Delsarte–Yudin and Cohn–Woo three-point bounds for 24 axes on ℝP¹¹ with the softened repulsion 1/(r² + 1)²

N = 24 undirected axes in ℝ¹² act as classical particles. Two at an angle θ have the distance r = sin θ. The energy E sums 1/(r² + 1)² over all 276 pairs, and E₀ is its minimum.

Bounds are rounded outwards (lower ones down, upper ones up). The percentages that pairs and triples leave or close come from the printed bounds.

With t = cos²θ, a pair has f(t) = 1/(2 − t)². The zonal polynomials of ℝP¹¹ are P₁ = (12t − 1)/11, P₂ = (224t² − 84t + 3)/143, P₃ = (384t³ − 288t² + 48t − 1)/143, P₄ = (12672t⁴ − 14784t³ + 5040t² − 504t + 7)/2431, … By the addition theorem, each structure factor S_k = 1 + (1/12) Σ_pairs P_k(t) is a sum of squares. For h = Σ c_k P_k,
E = 288 c₀ − 12 h(1) + Σ_pairs (f − h) + 12 Σ_(k≥1) c_k S_k,
so E₀ ≥ 288 c₀ − 12 h(1) if h ≤ f and c₁, c₂, … ≥ 0.

Where should h touch f? The uniform moments are ⟨t^j⟩ = 1/12, 1/56, … If S₁ to S_m vanished, a particle's 23 partners would have Σ t^j = 24⟨t^j⟩ − 1 = 1, −4/7, … up to j = m. Rule m, the Gauss or Radau quadrature for these sums, puts w partners at each root t of a polynomial. As f's derivatives are nonnegative, its Hermite interpolant there is an h ≤ f. Each has c_k ≥ 0, and proves E₀ ≥ 12 Σ w f. The last column is the rule's own 1 + Σ w P_(m+1)(t), which no real configuration can make negative. All entries are calculated from the unrounded t and w.
m | polynomial | t (w) | f(t) | lower bound | S_(m+1)
1 | 23t − 1 | 1/23 (23) | 0.2612 | 72.10074 | 0.96
At m = 2, the rule has a root outside (0, 1). Rule 1 has S₃ = 1.1, S₄ = 0.94, S₅ = 1.0, S₆ = 0.98, S₇ = 1.0, and nothing negative up to k = 12, so by duality those degrees add nothing.

The tangent at t = 0.04 is, to 7 decimals,
h = 0.2603082 + 0.2656206(t − 0.04)
= 0.2496834 + 0.2656206t
= 0.2718184 + 0.2434856 P₁.
Here f − h = (t − 0.04)² f⁽²⁾(ξ)/2 ≥ 0, h(1) = 0.515304 and E₀ ≥ 72.1000.

Rule 1 needs equiangular axes with Σ_z (x·z)(z·y) = 2 x·y. Among the 22 triangles on a pair, positive minus negative products of cosines would number 0/√t = 0, so 11 would be positive. About one particle, each of its partners would see others at azimuthal cosines 0.173 (×11), −0.263 (×11), so (from the unrounded values) their structure factors on S¹⁰ would start 0, 0, 1.11, 0.94, 1.03, 1.11.

For three distinct particles x, y, z let u = x·y, v = x·z, p = y·z − uv and q = (1 − u²)(1 − v²). The zonal polynomials of the azimuths about x become Q₀ = 1, Q₁ = p, Q₂ = (11p² − q)/10, Q₃ = (13p³ − 3pq)/10, Q₄ = (65p⁴ − 26p²q + q²)/40, Q₅ = (17p⁵ − 10p³q + pq²)/8, … Averaged over triples, for i, j of the parity of k, M_k[i, j] = 22⟨u^i v^j Q_k⟩ + ⟨u^(i+j) (1 − u²)^k⟩ is positive semidefinite, by the same addition theorem, and the Gram determinant requires q ≥ p². A semidefinite program adds this up to total degree D, and interval arithmetic verifies its bound (D = 20 lost precision and is left out).
D | moments | nearest shells t (w) with w > 0.06, uncertified | lower bound | seconds
8 | 14 | 0.04 (23) | no gain | 0.2
12 | 33 | 0.04 (23) | no gain | 0.8
16 | 63 | 0.04 (23) | no gain | 2.4

The best of 1000 numerical descents has, numerically, the same distances around every particle. Its pairs lie at t = 1×10⁻⁵ (×12), 0.042 (×144), 0.050 (×120), where f = 0.2500, 0.2608, 0.2629 (at the unrounded t). Its verified energy gives 72.10074 ≤ E₀ ≤ 72.10634. Random positions average 75.931, so the correlation energy (the amount that the upper bound saves) is 3.825. Pairs alone leave 0.15% of the correlation energy. Triples close 0% of that at D = 8, 0% at D = 12 and 0% at D = 16, leaving 0.15%.